Lower bounds from spin-reflection positivity for a C₁₂H₁₂ hydrocarbon with one octagon in the Hubbard model

The molecule is C₁₂H₁₂, with the SMILES C=C1C=CC(=C)C(=C)C(=C)C=C1. Its 12 carbons, numbered in that order, have one π orbital each, and the 12 bonds are 1–2–3–4–5–6, 7–8, 9–10, 11–12, 2–12, 5–7, 7–9 and 9–11. The Hamiltonian is H = −t Σ hᵢⱼ + U Σ nᵢ↑nᵢ↓, where hᵢⱼ = Σσ (c†ᵢσ cⱼσ + h.c.) hops along a bond. Here t = 1 and U = 2, so energies are in units of t.

E(M) is the lowest energy of this finite lattice model with 12 π electrons and Sᶻ = M, that is, with total spin at least M. We certify these energies and the spin gap.

Bounds are rounded outwards (lower ones down, upper ones up), unless marked ≈. Differences and percentages come from the printed numbers.

Atoms 1, 3, 5, 8, 9 and 12 form one sublattice, against six in the other, and we start from half the difference, M = 0. Exchange particles and holes for the down spins, with a sign on one sublattice. A state becomes a 924×924 matrix W, indexed by the occupations a of six up electrons and b of six down holes. H acts as L(W) = TW + WT + D∘W, where T is the spinless hopping, ∘ multiplies entries, and D(a, b) = 12 − 2a·b. The cross term is minus a Gram matrix.

Replacing a Hermitian W by |W| can't raise that term and changes no other, so some lowest state has W₀ ⪰ 0 (Lieb). If W ≻ 0 and L(W) ⪰ eW, then E(0) tr(W₀W) = tr(W₀L(W)) ≥ e tr(W₀W). This matrix form of Barta's bound needs only 924×924 factorizations for 853,776 amplitudes. The Hückel levels are ±2.259, ±1.807, ±1.618, ±0.716, ±0.618 and ±0.342. W = 1 has L(W) = 2T, so the lowest six give e ≈ 2×(−7.360) = −14.720. The best determinant found gives −8.90806 and a converged Lanczos vector −9.78993. Errors below are measured from the latter, as shares of the correlation energy between the two, 0.88187.

The matrix exp(−βT) is a projected spin-density-wave state, and multiplying its entries by exp(−gD), a Gutzwiller factor, keeps it positive. With tr W² = 1 and δ = 10⁻⁷ added to the diagonal, the largest e and the Rayleigh quotient bracket E(0) (a dash is below −100):

β | g = 0 | g = 0.05 | g = 0.1 | g = 0.2 | g = 0.3
0.3 | [−11.8, −6.0] | [−12.0, −5.6] | [−12.2, −5.2] | [−12.5, −4.5] | [−12.8, −3.8]
0.5 | [−10.79, −7.8] | [−11.0, −7.6] | [−11.2, −7.3] | [−11.6, −6.5] | [−12.0, −5.7]
0.7 | [−24, −8.6] | [−10.63, −8.5] | [−10.61, −8.4] | [−11.1, −7.8] | [−11.5, −7.0]
1.5 | [–, −9.11] | [−44, −9.36] | [−19.3, −9.51] | [−10.16, −9.48] | [−10.56, −9.07]
3 | [–, −8.86] | [−60, −9.24] | [−31, −9.50] | [−20, −9.68] | [−16.4, −9.46]
10 | [–, −8.7] | [–, −9.11] | [–, −9.39] | [–, −9.61] | [–, −9.44]

The best lower bound here, at β = 1.5 and g = 0.2, errs by 42%, and the best upper bound, at β = 3 and g = 0.2, by 12%. The latter state's own lower bound is worse than that of W = 1. Lanczos vectors grown from W = 1 needn't be positive, so δ is tuned for their lower bounds.

steps | least eigenvalue of W | δ | E(0) ≥ | error | E(0) ≤ | error
4 | −0.04 | 0.1 | −12.13 | 265% | −7.740 | 232%
8 | −0.01 | 0.1 | −10.55 | 86% | −9.438 | 40%
12 | −0.004 | 0.3 | −12.15 | 268% | −9.765 | 2.8%
16 | −5×10⁻⁴ | 0.01 | −11.05 | 143% | −9.7888 | 0.13%
24 | −2×10⁻⁵ | 3×10⁻⁴ | −9.91 | 14% | −9.78992 | 0.0011%

After 76 Lanczos steps, W's eigenvalues begin 0.857, 0.281, 0.208, 0.203 and 0.146. With δ = 10⁻⁹ it proves −9.78994 ≤ E(0) ≤ −9.78993, in 12 s. Other sectors go the same way.

M | size of W | free electrons | E(M) ≥ | E(M) ≤ | E(M) − E(M − 1)
0 | 924 | −14.720 | −9.7900 | −9.7899 | –
1 | 792 | −14.036 | −9.3248 | −9.3247 | [0.4651, 0.4653]
2 | 495 | −12.800 | −8.6035 | −8.6034 | [0.7212, 0.7214]
3 | 220 | −11.368 | −7.7127 | −7.7126 | [0.8907, 0.8909]
4 | 66 | −8.132 | −5.5046 | −5.5045 | [2.2080, 2.2082]
5 | 12 | −4.518 | −2.9888 | −2.9887 | [2.5157, 2.5159]
6 | 1 | 0.000 | 0.0000 | 0.0000 | [2.9887, 2.9888]

So the ground state is a singlet, and the lowest state of higher spin is 0.4651 to 0.4653 above it, against 0.684 for free electrons.